13 repelling beads joined by 18 springs

Classical beads a to m move in a plane. Each of the springs ab, bc, bd, cd, cj, de, df, ef, ek, el, fg, fh, gh, gj, hi, jk, kl, lm has the energy r²/2, and each of the 78 pairs of beads adds 1/r², r being their distance. Springs can cross. Enclose the lowest energy E₀.

Bounds are rounded outwards (lower ones down, upper ones up), the best c down, and energies in other dimensions up. Unless stated otherwise, gaps come from the printed bounds.

For any w > 0, 1/r² ≥ m(w) − wr²/2 with m = √(2w), and equality at w = 2/r⁴. Giving each pair a weight w leaves Σ m(w) plus a quadratic form in the positions, with the matrix Ω = L − L(w), where L is the springs' graph Laplacian and L(w) that of the weights. So Ω ⪰ 0 proves E₀ ≥ Σ m(w).

Equal weights. The degrees are 1, 3, 3, 4, 4, 4, 3, 3, 1, 3, 3, 3, 1, and det(λ − L) = λ(λ⁴ − 12λ³ + 46λ² − 60λ + 18)²(λ⁴ − 12λ³ + 49λ² − 78λ + 39). Its lowest nonzero root, 0.4221, must cover the eigenvalue 13w of L(w), so w = 0.03246 (rounded down) and E₀ ≥ 19.87.

Paths. There are 18, 27, 18, 12, 3 pairs at graph distances D = 1, 2, 3, 4, 5. Try w = c/D⁴. By Cauchy–Schwarz a pair's r² is at most D times the sum of r² along a shortest path, so it loads each spring there by c/D³, shared equally among such paths. The loads, divided by c, are
de df ef: 1 + 4/8 + 4/27 + 3/64 + 1/125 = 1.703
bd el fh: 1 + 3/8 + 5/27 + 5/64 + 2/125 = 1.6543
cj gj jk: 1 + 4/8 + 3/27 + 2/64 = 1.6424
ab hi lm: 1 + 2/8 + 3/27 + 4/64 + 2/125 = 1.4396
cd ek fg: 1 + 3/8 + 1/27 + 1/64 = 1.4277
bc gh kl: 1 + 2/8 + 2/27 + 1/64 = 1.3397
Loads up to 1 keep Ω ⪰ 0, so c ≈ 0.5872. The unrounded c gives m ≈ 1.0837, 0.2709, 0.1204, 0.0677, 0.0433 and E₀ ≥ 29.93. Testing Ω directly allows c = 0.6676, for 31.91.

Free weights. E is convex in the Gram matrix of the beads, so its minimum in 12 dimensions is easy to find, and its unrounded distances give the best w, here rounded down.
pairs | D | r | w | m | r in 2D
ab hi lm | 1 | 1.308 | 0.682 | 1.1679 | 1.31–1.32
bc gh kl | 1 | 1.298 | 0.704 | 1.1866 | 1.21–1.30
bd el fh | 1 | 1.386 | 0.542 | 1.0412 | 1.35–1.53
cd ek fg | 1 | 1.296 | 0.709 | 1.1908 | 1.05–1.28
cj gj jk | 1 | 1.441 | 0.463 | 0.9623 | 1.23–2.24
de df ef | 1 | 1.410 | 0.506 | 1.0060 | 1.26–1.74
ac gi km | 2 | 2.495 | 0.0516 | 0.3212 | 2.35–2.54
ad em fi | 2 | 2.636 | 0.0414 | 0.2877 | 2.61–2.83
be bf dh dl eh fl | 2 | 2.692 | 0.038 | 0.2757 | 2.44–3.25
bj hj jl | 2 | 2.680 | 0.0387 | 0.2782 | 2.21–3.31
ce cf dg dk eg fk | 2 | 2.211 | 0.0836 | 0.4089 | 1.20–2.77
cg ck gk | 2 | 2.276 | 0.0745 | 0.3860 | 2.43–3.07
dj ej fj | 2 | 1.963 | 0.134 | 0.5177 | 1.16–2.08
ae af di dm ei fm | 3 | 3.920 | 0.00846 | 0.1301 | 3.72–4.56
aj ij jm | 3 | 3.929 | 0.00839 | 0.1295 | 3.49–4.61
bg bk ch cl gl hk | 3 | 3.207 | 0.0189 | 0.1944 | 2.19–3.79
bh bl hl | 3 | 3.777 | 0.00982 | 0.1401 | 3.46–4.52
ag ak ci cm gm ik | 4 | 4.452 | 0.00509 | 0.1009 | 3.28–5.02
ah al bi bm hm il | 4 | 4.927 | 0.00339 | 0.0823 | 4.43–5.83
ai am im | 5 | 5.972 | 0.00157 | 0.0560 | 5.38–7.13
Ω has the diagonal 0.18, 0.893, 0.708, 1.301, 1.301, 1.301, 0.708, 0.893, 0.18, 1.068, 0.708, 0.893, 0.18, and exact elimination finds only the positive pivots 0.180, 0.330, 0.567, 0.326, 0.945, 0.180, 0.412, 0.321, 0.001, 0.127, 0.02, 0.006. So E₀ ≥ 33.16. Weights of 14 digits (0.02 s) give 33.18, and with the best of 150 descents in 2D,
33.18 ≤ E₀ ≤ 35.52.

Relative to the upper bound, the gap is 44% with equal weights, 16% with paths, 10% with the best c and 6.6% with free weights. The relaxed optimum spans 3 dimensions (numerically), with Σx² = 28.6, 28.6, 5.10 along its principal axes. The trial has Σx² = 41.3, 25.5. Of the gap, from unrounded values, 16.6% is the quadratic form Ω, and the tangents lose 83.4%, led by the rows of cj (19.9%), ce (18.0%) and dj (17.9%). The best energies found in 1D (63.21) and in 3D (33.19) obey the same bound.